A particle in a wavy disc with the harmonics 1, 2 and 6

A hard wall follows (ρ cos t, ρ sin t), with ρ = 1 + 0.15 cos t + 0.2 cos 2t − 0.02 cos 6t. Bound the lowest eigenvalue λ of the continuum −∇² inside.

Bounds, including those on the sums u and v, are rounded outwards (lower ones down, upper ones up). Percentages come from the printed bounds.

The area is 1.03145π, so Faber–Krahn gives λ ≥ 5.606. In polar coordinates, these two sums solve −∇²ψ = k²ψ exactly, for k = 2.42 and 2.49:

u = J₀(2.42r) + 0.36 J₁(2.42r) cos θ + 0.62 J₂(2.42r) cos 2θ − 0.01 J₃(2.42r) cos 3θ − 0.4 J₄(2.42r) cos 4θ + 0.71 J₅(2.42r) cos 5θ − 2 J₆(2.42r) cos 6θ
v = J₀(2.49r) + 0.38 J₁(2.49r) cos θ + 0.67 J₂(2.49r) cos 2θ − 0.03 J₃(2.49r) cos 3θ − 0.43 J₄(2.49r) cos 4θ + 0.75 J₅(2.49r) cos 5θ − 1.5 J₆(2.49r) cos 6θ

Along the part of the wall that symmetry doesn't repeat, with each term rounded to four decimals and left out if that gives zero:

t | r | u on the wall | v on the wall
0° | 1.330 | −0.3250 + 0.0914 + 0.2993 − 0.0035 − 0.0650 + 0.0409 − 0.0330 = 0.0051 | −0.3468 + 0.0820 + 0.3197 − 0.0108 − 0.0757 + 0.0485 − 0.0287 = −0.0118
15° | 1.318 | −0.3175 + 0.0923 + 0.2598 − 0.0024 − 0.0317 + 0.0102 = 0.0107 | −0.3403 + 0.0837 + 0.2781 − 0.0076 − 0.0369 + 0.0121 = −0.0109
30° | 1.250 | −0.2683 + 0.1028 + 0.1508 + 0.0271 − 0.0274 + 0.0238 = 0.0088 | −0.2957 + 0.0975 + 0.1628 + 0.0317 − 0.0326 + 0.0208 = −0.0155
45° | 1.106 | −0.1321 + 0.1142 + 0.0018 + 0.0369 − 0.0132 = 0.0076 | −0.1659 + 0.1141 + 0.0056 + 0.0435 − 0.0158 = −0.0185
60° | 0.955 | 0.0496 + 0.0968 − 0.1289 + 0.0018 + 0.0113 + 0.0049 − 0.0055 = 0.0300 | 0.0140 + 0.0997 − 0.1432 + 0.0058 + 0.0134 + 0.0058 − 0.0048 = −0.0093
75° | 0.866 | 0.1696 + 0.0530 − 0.2006 + 0.0010 − 0.0080 + 0.0060 = 0.0210 | 0.1353 + 0.0553 − 0.2240 + 0.0033 − 0.0095 + 0.0072 = −0.0324
90° | 0.820 | 0.2329 − 0.2166 − 0.0132 + 0.0023 = 0.0054 | 0.1998 − 0.2426 − 0.0157 + 0.0020 = −0.0565
105° | 0.788 | 0.2778 − 0.0541 − 0.1780 − 0.0008 − 0.0057 − 0.0039 = 0.0353 | 0.2458 − 0.0569 − 0.1998 − 0.0026 − 0.0068 − 0.0047 = −0.0250
120° | 0.805 | 0.2539 − 0.1043 − 0.1057 − 0.0012 + 0.0062 − 0.0022 − 0.0021 = 0.0446 | 0.2213 − 0.1095 − 0.1185 − 0.0039 + 0.0074 − 0.0027 − 0.0018 = −0.0077
135° | 0.894 | 0.1308 − 0.1428 − 0.0011 + 0.0180 + 0.0051 = 0.0100 | 0.0960 − 0.1484 − 0.0035 + 0.0213 + 0.0061 = −0.0285
150° | 0.990 | 0.0046 − 0.1624 + 0.1334 + 0.0128 + 0.0099 + 0.0067 = 0.0050 | −0.0310 − 0.1663 + 0.1478 + 0.0151 + 0.0119 + 0.0059 = −0.0166
165° | 1.028 | −0.0427 − 0.1738 + 0.2386 + 0.0015 − 0.0145 − 0.0035 = 0.0056 | −0.0780 − 0.1768 + 0.2635 + 0.0048 − 0.0172 − 0.0042 = −0.0079
180° | 1.030 | −0.0447 − 0.1796 + 0.2759 + 0.0022 − 0.0292 − 0.0137 − 0.0083 = 0.0026 | −0.0800 − 0.1826 + 0.3046 + 0.0069 − 0.0345 − 0.0164 − 0.0073 = −0.0093

A fine grid with a bound on the second derivative proves u ≥ 0.0025 and v ≤ −0.0061 on the whole wall. As v(0) = 1, a nodal domain of v lies inside, so λ ≤ 2.49² = 6.2001. If u were negative somewhere inside, that nodal domain would have the level 2.42², and so by Faber–Krahn an area of at least 0.9874π. For r ≤ 0.25, |Jₘ(x)| ≤ (x/2)ᵐ/m! gives u ≥ J₀(0.605) − 0.138 > 0. The remaining area 0.96895π is too small. So u is positive, and by Barta λ ≥ 2.42² = 5.8564. Linear programs for the coefficients, which must leave a margin for the gaps in the grid, give:

highest order | lower | upper | gap/upper | time
0 | 3.26 | 9.38 | 65% | 0.2 s
1 | 4.08 | 8.61 | 53% | 0.3 s
2 | 5.69 | 6.35 | 10% | 0.4 s
4 | 5.86 | 6.16 | 4.9% | 0.5 s
7 | 5.91 | 6.11 | 3.3% | 0.8 s
11 | 5.978 | 6.045 | 1.1% | 1.1 s
17 | 6.002 | 6.021 | 0.32% | 1.7 s

The best lower bound, 6.002, beats Faber–Krahn by 7.1%.